Density-matrix conditions for a seven-site cluster with 15 bonds in the Hubbard model

The seven sites have one orbital each, and the 15 bonds are 1–2–…–7, 1–4, 1–6, 1–7, 2–4, 2–5, 2–7, 3–6, 3–7 and 4–7. The Hamiltonian is H = −t Σ hᵢⱼ + U Σ nᵢ↑nᵢ↓, where hᵢⱼ = Σσ (c†ᵢσ cⱼσ + h.c.) hops along a bond. Here t = 1 and U = 4, so energies are in units of t.

We bound E₀, the lowest energy of this finite lattice model with seven electrons and any spin, by minimizing ⟨H⟩ under conditions that every two-electron density matrix obeys. The dual solutions are verified in interval arithmetic.

Bounds are rounded outwards (lower ones down, upper ones up). Gaps, gains and their percentages come from the printed numbers.

The one-electron levels are −4.389, −0.447, −0.275, 0, 1, 1.341 and 2.769, so seven free electrons leave an open shell, with one in the orbital at 0. The best determinant found gives E₀ ≤ −4.401 and a Lanczos vector of spin 1/2 over 1225 determinants gives E₀ ≤ −4.847, a correlation energy of 0.446.

Averaged over spin rotations and the four permutations of the sites that preserve H, the one- and two-electron density matrices have 287 distinct entries, which fix ⟨H⟩ and are tied by ⟨Σnᵢ⟩ = 7 and ⟨c†c(Σnᵢ − 7)⟩ = 0. Condition D asks for ⟨A†A⟩ ≥ 0 for every combination A of products cc, which gives blocks of 28 singlet and 21 triplet pairs. Alone, it lets all 21 electron pairs take the ground state of two electrons with the one-body terms divided by 6. That energy is at least −1.2777 for a singlet and −0.8059 for a triplet, so E₀ ≥ 21×(−1.2777) = −26.8317. This puts 6.44 electrons in one orbital.

Q does the same for c†c†, and G for c†c less a constant, with 49 charge and 49 spin operators. T1 and T2 ask for ⟨A†A + AA†⟩ ≥ 0 with A made of ccc or of c†cc, in which three-electron terms cancel; T2 has 343 spin-½ and 147 spin-3/2 operators. Symmetry splits the blocks further.

conditions | largest block | seconds | E₀ ≥ | gap/correlation energy
DQ | 17 | 0.09 | −6.309 | 328%
DG | 27 | 0.1 | −5.608 | 171%
DQG | 27 | 0.2 | −5.405 | 125%
DQG + T1 | 50 | 0.3 | −5.208 | 81%
DQG + T2 terms within a bond | 50 | 0.3 | −5.404 | 125%
DQG + T2 terms on any two sites | 71 | 0.3 | −5.349 | 113%
DQG + T1 + T2 | 155 | 1.6 | −5.061 | 48%
DQG at Sᶻ = ½, without the spin average | 53 | 0.8 | −5.296 | 101%

The optima found violate the missing conditions by these lowest eigenvalues, for A with a unit vector of coefficients over distinct products of spin orbitals.

optimum | Q (singlet, triplet) | G (charge, spin) | T1 (spin ½, 3/2) | T2 (spin ½, 3/2)
D | −2.3, −2.3 | −1.8, −16 | −2.4, −2.4 | −16, −16
DQ | imposed | −0.27, −0.31 | −0.12, −0.10 | −0.40, −0.38
DG | −0.11, −0.010 | imposed | −0.15, −0.030 | −0.19, −0.052
DQG | imposed | imposed | −0.060, −0.038 | −0.077, −0.053
DQG + T1 | imposed | imposed | imposed | −0.025, −0.033

A most violated T2 operator at the DQG optimum has 0.2%, 64.5% and 35.3% of its weight on one, two and three sites. Of the 0.344 that T1 and T2 gain together, T1 alone brings 57% and T2 within bonds 0.3%. Taking one block out of DQG lowers its unrounded bound by 0.255 for G's spin block, 0.195 for Q's singlets, 0.186 for D's singlets, 0.038 for G's charge block, 0.004 for D's triplets and 0.003 for Q's triplets. Some of the uncertified optimal moments compare with the symmetry-averaged trial state's as follows.

moment | DQ | DQG | all five | trial state
⟨n₁⟩ | 1.017 | 1.000 | 0.982 | 0.944
⟨n₂⟩ | 0.925 | 0.966 | 0.953 | 0.914
⟨n₅⟩ | 1.070 | 1.063 | 1.096 | 1.157
⟨n₆⟩ | 1.079 | 1.050 | 1.075 | 1.174
⟨n₇⟩ | 0.967 | 0.954 | 0.960 | 0.954
⟨n₁↑n₁↓⟩ | 0.069 | 0.081 | 0.081 | 0.062
⟨n₂↑n₂↓⟩ | 0.036 | 0.074 | 0.079 | 0.071
⟨n₅↑n₅↓⟩ | 0.105 | 0.116 | 0.153 | 0.217
⟨n₆↑n₆↓⟩ | 0.121 | 0.113 | 0.146 | 0.245
⟨n₇↑n₇↓⟩ | 0.058 | 0.075 | 0.087 | 0.090
⟨h₁₂⟩ | 0.308 | 0.385 | 0.364 | 0.277
⟨h₁₆⟩ | 0.549 | 0.498 | 0.527 | 0.550
⟨h₁₇⟩ | 0.862 | 0.761 | 0.783 | 0.874
⟨h₂₄⟩ | 1.223 | 0.823 | 0.875 | 1.258
⟨h₂₅⟩ | 0.599 | 0.631 | 0.590 | 0.455
⟨S₁·S₂⟩ | −0.057 | −0.095 | −0.097 | −0.007
⟨S₁·S₆⟩ | −0.119 | −0.060 | −0.145 | −0.093
⟨S₁·S₇⟩ | −0.435 | −0.213 | −0.245 | −0.322
⟨S₂·S₄⟩ | −0.754 | −0.202 | −0.252 | −0.502
natural occupation 3 | 1.403 | 1.261 | 1.381 | 1.621
natural occupation 4 | 1.291 | 1.207 | 1.135 | 1.000
natural occupation 5 | 0.314 | 0.555 | 0.516 | 0.300

As the electron number N varies, the first three rungs give these lower bounds.

N | best determinant | trial spin | E₀ ≤ | DQ | DG | DQG | last gap/correlation energy
3 | −8.215 | 1/2 | −8.443 | −8.773 | −8.501 | −8.494 | 22%
4 | −8.093 | 0 | −8.402 | −8.930 | −8.534 | −8.527 | 40%
5 | −7.627 | 1/2 | −7.965 | −8.766 | −8.235 | −8.227 | 78%
6 | −6.166 | 1 | −6.845 | −8.094 | −7.343 | −7.301 | 67%
7 | −4.401 | 1/2 | −4.847 | −6.309 | −5.608 | −5.405 | 125%
8 | −1.447 | 0 | −2.086 | −3.487 | −3.120 | −2.681 | 93%
9 | 1.646 | 1/2 | 0.935 | 0.107 | 0.072 | 0.723 | 30%